Rotating before bounding: a compass model on a graph of five sites and five bonds

Each site has a spin ½ with Pauli matrices X, Y, Z, and a string is a product of these. Enclose the lowest eigenvalue E₀ of
  (a) H = 4Y₁Y₂ + 3Z₁Z₃ + 4X₂X₃ + 3Y₃Y₄ + 2X₄X₅
  (b) H = −X₁X₂ − Y₁Y₃ − Z₂Z₃ − 2X₃X₄ − Z₄Z₅

Bounds, including intermediate ones, are rounded outwards (lower ones down, upper ones up). Percentages come from the rounded numbers as printed.

(a) A sum Σ aP of mutually anticommuting strings squares to Σ a², so it is at least −√(Σ a²). Splitting the terms into such groups,
  4Y₁Y₂ + 4X₂X₃ + 3Z₁Z₃ ≥ −√(16 + 16 + 9) = −√41
  3Y₃Y₄ + 2X₄X₅ ≥ −√(9 + 4) = −√13
and E₀ ≥ −√13 − √41 ≥ −10.0087.

A unitary U = exp(iθG/2) keeps the spectrum but changes this bound, so G and θ can be chosen to improve it. A string P that anticommutes with G becomes U†PU = cP + i·sPG, where c = cos θ and s = sin θ. G = X₁Y₂Z₃ with c = 0.6, s = 0.8 sends
  4Y₁Y₂ → 2.4Y₁Y₂ + 3.2Z₁Z₃, 3Z₁Z₃ → 1.8Z₁Z₃ − 2.4Y₁Y₂, 3Y₃Y₄ → 1.8Y₃Y₄ − 2.4X₁Y₂X₃Y₄
and gives H′ = 5Z₁Z₃ + 4X₂X₃ + 1.8Y₃Y₄ − 2.4X₁Y₂X₃Y₄ + 2X₄X₅.
G = X₁Z₂Y₄ with c = 0.96, s = 0.28 sends
  5Z₁Z₃ → 4.8Z₁Z₃ − 1.4Y₁Z₂Z₃Y₄, 4X₂X₃ → 3.84X₂X₃ + 1.12X₁Y₂X₃Y₄, −2.4X₁Y₂X₃Y₄ → −2.304X₁Y₂X₃Y₄ + 0.672X₂X₃, 2X₄X₅ → 1.92X₄X₅ − 0.56X₁Z₂Z₄X₅
and gives H″ = 4.8Z₁Z₃ − 1.4Y₁Z₂Z₃Y₄ + 4.512X₂X₃ − 1.184X₁Y₂X₃Y₄ + 1.8Y₃Y₄ + 1.92X₄X₅ − 0.56X₁Z₂Z₄X₅.

Grouping again,
  4.512X₂X₃ + 4.8Z₁Z₃ + 1.8Y₃Y₄ − 0.56X₁Z₂Z₄X₅ ≥ −6.853
  −1.184X₁Y₂X₃Y₄ − 1.4Y₁Z₂Z₃Y₄ + 1.92X₄X₅ ≥ −2.655
so E₀ ≥ −9.508.

For an upper bound, use the original H and take these blocks side by side (unnormalized, with Z = 1 on ↑):
  (1 + 2i)|↑↑↑⟩ + (3 + 3i)|↑↑↓⟩ + (−1 − 5i)|↑↓↑⟩ − 7|↑↓↓⟩ + 7i|↓↑↑⟩ + (5 − i)|↓↑↓⟩ + (−3 + 3i)|↓↓↑⟩ + (2 − i)|↓↓↓⟩ on sites 1, 2 and 3, with ⟨Y₃⟩ = ⟨Y₁Y₂⟩ = −38/49, ⟨Z₁Z₃⟩ = −18/49, ⟨X₂X₃⟩ = −25/49
  3|↑↑⟩ + 2i|↓↑⟩ − 2|↓↓⟩ on sites 4 and 5, with ⟨Y₄⟩ = 12/17, ⟨X₄X₅⟩ = −12/17
A term's mean is the product of its parts' means in the blocks. This gives ⟨H⟩ = 4·(−38/49) + 3·(−18/49) + 4·(−25/49) + 3·(−38/49)·(12/17) + 2·(−12/17) = −7746/833 ≤ −9.2989.

Hence −9.508 ≤ E₀ ≤ −9.2989, a gap of 2.2% of the trial energy's depth below the spectrum's mean (at 0). Numerically (uncertified) E₀ ≈ −9.4393, so the upper bound has 67% of the slack.

(b) Grouping the terms,
  −X₁X₂ − Z₂Z₃ − Y₁Y₃ ≥ −√(1 + 1 + 1) = −√3
  −2X₃X₄ − Z₄Z₅ ≥ −√(4 + 1) = −√5
and E₀ ≥ −√3 − √5 ≥ −3.9682.

G = X₃Y₄Z₅ with c = 0.96, s = 0.28 sends
  −Y₁Y₃ → −0.96Y₁Y₃ − 0.28Y₁Z₃Y₄Z₅, −Z₂Z₃ → −0.96Z₂Z₃ + 0.28Z₂Y₃Y₄Z₅, −2X₃X₄ → −1.92X₃X₄ + 0.56Z₄Z₅, −Z₄Z₅ → −0.96Z₄Z₅ − 0.28X₃X₄
and gives H′ = −X₁X₂ − 0.96Y₁Y₃ − 0.28Y₁Z₃Y₄Z₅ − 0.96Z₂Z₃ + 0.28Z₂Y₃Y₄Z₅ − 2.2X₃X₄ − 0.4Z₄Z₅.
G = Y₁Z₃X₄ with c = 0.6, s = 0.8 sends
  −X₁X₂ → −0.6X₁X₂ + 0.8Z₁X₂Z₃X₄, −0.96Y₁Y₃ → −0.576Y₁Y₃ + 0.768X₃X₄, −0.28Y₁Z₃Y₄Z₅ → −0.168Y₁Z₃Y₄Z₅ − 0.224Z₄Z₅, −2.2X₃X₄ → −1.32X₃X₄ − 1.76Y₁Y₃, −0.4Z₄Z₅ → −0.24Z₄Z₅ + 0.32Y₁Z₃Y₄Z₅
and gives H″ = −0.6X₁X₂ + 0.8Z₁X₂Z₃X₄ − 2.336Y₁Y₃ − 0.552X₃X₄ + 0.152Y₁Z₃Y₄Z₅ − 0.464Z₄Z₅ − 0.96Z₂Z₃ + 0.28Z₂Y₃Y₄Z₅.
G = Z₂Y₃X₄ with c = 0.6, s = 0.8 sends
  −0.6X₁X₂ → −0.36X₁X₂ − 0.48X₁Y₂Y₃X₄, −0.552X₃X₄ → −0.3312X₃X₄ + 0.4416Z₂Z₃, −0.464Z₄Z₅ → −0.2784Z₄Z₅ + 0.3712Z₂Y₃Y₄Z₅, −0.96Z₂Z₃ → −0.576Z₂Z₃ − 0.768X₃X₄, 0.28Z₂Y₃Y₄Z₅ → 0.168Z₂Y₃Y₄Z₅ + 0.224Z₄Z₅
and gives H‴ = −0.36X₁X₂ − 0.48X₁Y₂Y₃X₄ + 0.8Z₁X₂Z₃X₄ − 2.336Y₁Y₃ − 1.0992X₃X₄ − 0.1344Z₂Z₃ + 0.152Y₁Z₃Y₄Z₅ − 0.0544Z₄Z₅ + 0.5392Z₂Y₃Y₄Z₅.

Grouping again,
  −0.36X₁X₂ − 0.1344Z₂Z₃ + 0.8Z₁X₂Z₃X₄ + 0.5392Z₂Y₃Y₄Z₅ ≥ −1.039
  −2.336Y₁Y₃ − 1.0992X₃X₄ − 0.48X₁Y₂Y₃X₄ ≥ −2.626
  −0.0544Z₄Z₅ + 0.152Y₁Z₃Y₄Z₅ ≥ −0.162
so E₀ ≥ −3.827.

For an upper bound, use the original H and take these blocks side by side:
  2|↑↑↑⟩ − |↑↑↓⟩ + 4|↑↓↓⟩ + 2|↓↑↑⟩ + |↓↑↓⟩ + 4|↓↓↓⟩ on sites 1, 3 and 4, with ⟨X₁⟩ = 19/21, ⟨Z₃⟩ = −11/21, ⟨Z₄⟩ = −13/21, ⟨Y₁Y₃⟩ = 8/21, ⟨X₃X₄⟩ = 16/21
  |↑⟩ + 2|↓⟩ on site 2, with ⟨X₂⟩ = 4/5, ⟨Z₂⟩ = −3/5
  |↓⟩ on site 5, with ⟨Z₅⟩ = −1
This gives ⟨H⟩ = −(19/21)·(4/5) − 8/21 − (−3/5)·(−11/21) − 2·(16/21) − (−13/21)·(−1) = −374/105 ≤ −3.5619.

Hence −3.827 ≤ E₀ ≤ −3.5619, a gap of 7.4% of the trial energy's depth below the spectrum's mean (at 0). Numerically E₀ ≈ −3.6458, so the lower bound has 68% of the slack.